Bosons with frustrated hopping on the hexagonal close-packed lattice at fixed chemical potential: moment bootstrap

Each site of the infinite hexagonal close-packed lattice holds any number of bosons, n = b†b. A site has 6 in-plane bonds and 6 interlayer bonds.
H = Σ_in-plane (b_i†b_j + h.c.) + Σ_interlayer (b_i†b_j + h.c.) + 15 Σ n_i(n_i − 1) − 41 Σ n_i.
Bound e, the lowest energy per site over all particle numbers.

Bounds and proved ranges are rounded outwards (lower ends down, upper ends up). Gaps come from the rounded bounds.

For a first lower bound, dropping (b_i + b_j)†(b_i + b_j) ≥ 0 from every bond leaves 15n(n − 1) − 53n on each site. For n = 0, 1, 2, … this convex function starts 0, −53, −76, −69, −32, so e ≥ −76.

Trial states give the upper bounds −52.36 from a mean-field product with ⟨n⟩ = 1.97 and |⟨b⟩| = 0.79; −52.60 from a product of clusters of 4 sites.

The bootstrap works with the moments of a large periodic lattice's ground state, which stays a ground state when averaged over the space group, complex conjugation and the global phase. Let 1 be a neighbour of site 0 across an in-plane bond and 2 be a neighbour across an interlayer bond, and average over the choices. Then
e = −41⟨n⟩ + 15⟨b†²b²⟩ + 6⟨b₀†b₁⟩ + 6⟨b₀†b₂⟩.
Minimizing this under constraints that the ground state obeys gives a lower bound. For any operators O, the matrix ⟨O†O′⟩ is positive (positivity), and ⟨[H, O]⟩ = 0 (stationarity). As no O can lower the energy, the matrix G(O, O′) = ½⟨O†[H, O′] + O′†[H, O]⟩ is positive too (stability). For example,
G(b, b) = 41⟨n⟩ − 30⟨b†²b²⟩ − 6⟨b₀†b₁⟩ − 6⟨b₀†b₂⟩
G(b†, b†) = −41 + 19⟨n⟩ + 30⟨b†²b²⟩ + 6⟨b₀†b₁⟩ + 6⟨b₀†b₂⟩
G(n, n) = −6⟨b₀†b₁⟩ − 6⟨b₀†b₂⟩
G(b², b²) = 52⟨b†²b²⟩ − 60⟨b†³b³⟩ − 12⟨b₀†²b₀b₁⟩ − 12⟨b₀†²b₀b₂⟩
G(b†b², b†b²) = 11⟨b†²b²⟩ − 49⟨b†³b³⟩ − 30⟨b†⁴b⁴⟩ − 12⟨b₀†²b₀b₁⟩ − 12⟨b₀†²b₀b₂⟩ − 6⟨b₀†³b₀²b₁⟩ − 6⟨b₀†³b₀²b₂⟩
G(b†², b†²) = −104 + 152⟨n⟩ + 308⟨b†²b²⟩ + 60⟨b†³b³⟩ + 24⟨b₀†b₁⟩ + 24⟨b₀†b₂⟩ + 12⟨b₀†²b₀b₁⟩ + 12⟨b₀†²b₀b₂⟩
G(b, b†b²) = 11⟨b†²b²⟩ − 30⟨b†³b³⟩ − 6⟨b₀†²b₀b₁⟩ − 6⟨b₀†²b₀b₂⟩

The first rung is positivity for the operators 1, b₀², b₀³, and b, b† and n on site 0 and its 12 neighbours. Later rungs add stationarity and stability, which grow with the moments in use, and these groups of operators with their adjoints (not counting any that the first rung has):
hops (24 operators): b_i†b_j, n_j on bonds at site 0
cubics (122 operators): b_i, n_i b_i, n_i b_j, b_i†b_j² on the hops' bonds
pairs (49 operators): b_i², b_i b_j there
quartics (73 operators): b_i†²b_i², b_i†²b_i b_j, n_i n_j there
integers: ⟨O†(n₀ − m)(n₀ − m − 1)O′⟩ is positive, for m = 0…3 and O of degree 2 or less
Each dual certificate is checked in interval arithmetic. Its residual is controlled by a priori bounds ⟨b†ᵏbᵏ⟩ ≤ 2.8, 4.9, 6.7, 6.7, … for k = 1, 2, …, which follow from G(bᵏ, bᵏ) ≥ 0.

Each row keeps the earlier constraints. Where there was a choice, the first column shows the gap that each candidate would leave, and the best was taken. Gaps to −52.60 are relative to the size of the best trial state's hopping energy, which is 2.38.
gap if added | added | moments | largest matrix | e ≥ | gap | seconds (other candidates excluded)
– | first rung | 19 | 14 | −60.01 | 311% | 0.03
– | stationarity and stability | 38 | 14 | −60.01 | 311% | 0.03
hops 148%, cubics 242%, pairs 311%, quartics 255%, integers 311%* | hops | 385 | 38 | −56.12 | 148% | 0.5
cubics 129%, pairs 138%, quartics 99%, integers 148%* | quartics | 1045 | 111 | −54.96 | 99% | 5
cubics 88%, pairs 99%, integers 98% | cubics | 3135 | 111 | −54.70 | 88% | 64
pairs 88%, integers 88% | pairs | 3135 | 111 | −54.70 | 88% | 72
– | integers | 3135 | 111 | −54.70 | 88% | 70
The last rung has 138 stationarity equations. Its gap is 162% without stability, 129%* without quartics, 100% without hops, 98% without cubics, 89% without stationarity and still 88% without integers or without pairs. An asterisk means that the solver stalled short of the optimum, and the entry is the best that was certified with those constraints or some of them.

Some optimal moments of the first and last rungs follow. They are uncertified, and quantities at an optimum use their unrounded values. Extremizing a moment on the last rung, with the energy held below the best trial state's, proves a range for it. A dash marks a first-rung moment that isn't in e, or a range that wasn't calculated.
moment | first rung | last rung | proved range
⟨n⟩ | 2.00 | 1.94 | 1.68 to 2.15
⟨b†²b²⟩ | 2.00 | 1.98 | 1.40 to 2.63
⟨b₀†b₁⟩ | −0.67 | −0.40 | −0.70 to 0.27
⟨b₀†b₂⟩ | −0.667 | −0.396 | –
⟨n₀n₁⟩ | – | 3.767 | –
⟨b†³b³⟩ | – | 0.317 | –
At the last optimum, G(b, b†b²)² ≤ G(b, b) G(b†b², b†b²) reads 19.2² ≤ 24.9 × 21.0. The bounds leave open whether the density is exactly 2. In all, −54.70 ≤ e ≤ −52.60. Fitted to the last rung's moments, the operator A ≈ b₀ − 1.76n₀b₀ − 0.64 Σ_in-plane b_j + 0.069 Σ_interlayer b_j + 0.11n₀ Σ_in-plane b_j + 0.046n₀ Σ_interlayer b_j + 0.41 Σ_in-plane n_j b_j − 0.62 Σ_interlayer n_j b_j has ⟨A†A⟩ = 0.024 before rounding, against 1.9 for its first term alone, so its square is a nearly tight constraint.

With stationarity, stability, hops, quartics and cubics added, at other chemical potentials:
coefficient of Σ n | e ≥ | trial state's e | ⟨n⟩
−26 | −28.39 | −26.95 | 1.02 to 1.74
−67/2 | −40.71 | −38.50 | 1.40 to 2.08
−97/2 | −70.16 | −67.82 | 1.83 to 2.55
−56 | −87.50 | −84.60 | 2.04 to 2.82